Exactly solvable pieces for the mixed-spin (1, 1/2) Heisenberg model on a bond-depleted face-centred cubic lattice, J = (1, 3/4)

Spins 1 (A sites) and 1/2 (B sites) sit on an infinite face-centred cubic lattice with 1/2 of its bonds removed. Its 3D cell has two sites (A, B), and B(1,−1,0) is B shifted by (1,−1,0) cells. Each cell's six bonds form two symmetry classes:
class 1, J₁ = 1: A–B, A–B(1,−1,0), A–B(1,0,−1), A–B(0,−1,−1) (making separate nets)
class 2, J₂ = 3/4: A–A(1,0,0), A–A(0,1,0) (making sheets)
H = Σ J Sᵢ·Sⱼ counts each bond once, with ħ = 1. Bound the ground-state energy per site, e.

Decimal bounds are rounded outwards (lower ones down, upper ones up). Gaps and percentages come from the printed numbers.

Let cₖ be the mean of ⟨S·S⟩ over class k. The classes have 2 and 1 bonds per site, so e = 2c₁ + (3/4)c₂. An operator inequality on a small piece, averaged over its symmetry copies, constrains c₁ and c₂ in any state. Minimizing e under such constraints gives a lower bound. A piece's sites are numbered as listed, and a sum of spins shares its letter with its quantum number.

Single bonds allow −1 ≤ c₁ ≤ 1/2 for spins 1/2 and 1 and −2 ≤ c₂ ≤ 1 for spins 1 and 1, so e ≥ −7/2, with the optimum c = (−1, −2).

Stars.
(a) On the four-arm star {B, A, A(−1,1,0), A(−1,0,1), A(0,1,1)}, K = S₂+S₃+S₄+S₅ and T = S₁+K give S₁·K = (1/2)T(T+1) − (1/2)K(K+1) − 3/8, with minimum −5/2 at (K, T) = (4, 7/2) (next −2 at (3, 5/2), then −3/2 at (2, 3/2)). Its four bonds of class 1 give 4c₁ ≥ −5/2, which the last optimum's −4 violates.
(b) On the eight-arm star {A, B, B(1,−1,0), B(1,0,−1), B(0,−1,−1), A(1,0,0), A(−1,0,0), A(0,1,0), A(0,−1,0)}, K = S₂+…+S₉ and T = S₁+K give S₁·K = (1/2)T(T+1) − (1/2)K(K+1) − 1, with minimum −7 at (K, T) = (6, 5) (next −6 at (5, 4), then −5 at (4, 3)). Its bonds 1–2, 1–3, 1–4, 1–5 (class 1) and 1–6, 1–7, 1–8, 1–9 (class 2) give 4c₁ + 4c₂ ≥ −7, which the last optimum's −12 violates.
By (a) and (b), e = (5/16)(4c₁) + (3/16)(4c₁ + 4c₂) ≥ −25/32 − 21/16 = −67/32, now at c = (−5/8, −9/8).

Complete multipartite pieces.
(c) On the square {B(1,0,0), A, A(1,0,0), A(0,1,0)} (opposite corners first), K = S₁+S₂, L = S₃+S₄ and T = K+L give K·L = (1/2)T(T+1) − (1/2)L(L+1) − (1/2)K(K+1), with minimum −9/2 at (K, L, T) = (3/2, 2, 1/2) (next −3 at (3/2, 2, 3/2)). Its bonds 1–3, 1–4 (class 1) and 2–3, 2–4 (class 2) give 2c₁ + 2c₂ ≥ −9/2, which the last optimum's −7/2 satisfies.
They gain nothing, as c = (−5/8, −9/8) still satisfies all 3 inequalities kept for these pieces. The others are 4c₂ ≥ −6, from equal weights on the square {A, A(1,1,0), A(1,0,0), A(0,1,0)} (opposite corners first); and 2c₁ + 4c₂ ≥ −7, from equal weights on the complete bipartite graph of 2 + 3 sites {A, A(1,1,0), B(1,0,−1), A(1,0,0), A(0,1,0)}.

Trial states give upper bounds.
Put B down and A up, reversing with each step along the first, second or third axis. Then 4 of 4 and 2 of 2 bonds are antiparallel, so c = (−1/2, −1) and e ≤ −7/4 = −1.75.
On each antiparallel bond, with i up and j down, now apply exp(−2iθ SˣᵢSʸⱼ), and write s = sin θ, u = cos θ. These gates commute, and a partner of spin S shortens a site's mean spin by u^(2S). Summing 2S over a site's partners gives m = 12 (A) and 8 (B). With g = uᵐ⁻¹, a gated bond's ⟨S·S⟩ is multiplied by gᵢgⱼ + s(gᵢ + gⱼ):
  c₁ = −(1/2)u¹⁸ − (1/2)su⁷ − (1/2)su¹¹
  c₂ = −u²² − 2su¹¹
At s = 0.1, c ≈ (−0.55234, −1.08458) and e ≤ −1.9181.

Each row keeps the pieces above it, except in the last column. Gaps run from the exact fractions above to the −1.9181 of the gated state, relative to its magnitude.
pieces added | inequalities kept for these pieces (the strongest for each left side) | e ≥ | gap | e ≥ from these and single bonds
single bonds | 4 | −3.5000 | 82% | −3.5000
stars | 7 | −2.0938 | 9.2% | −2.0938
complete multipartite pieces | 3 | −2.0938 | 9.2% | −2.9375
The last column also rests on:
  for complete multipartite pieces, e = (5/4)c₁ + (3/8)(2c₁ + 2c₂) ≥ −5/4 − 27/16 = −47/16
Of the inequalities kept in all rows together, five aren't printed above, as no bound in the table needs them.

So −2.0938 ≤ e ≤ −1.9181. The gated state leaves slack 0.2906 in (a) and 0.4523 in (b). Multiplied by 5/16 and 3/16, that is 52% and 48% of the gap of 0.1757. With e ≤ −1.9181, single bonds and the lettered inequalities force −0.625 ≤ c₁ ≤ −0.484; −1.266 ≤ c₂ ≤ −0.890.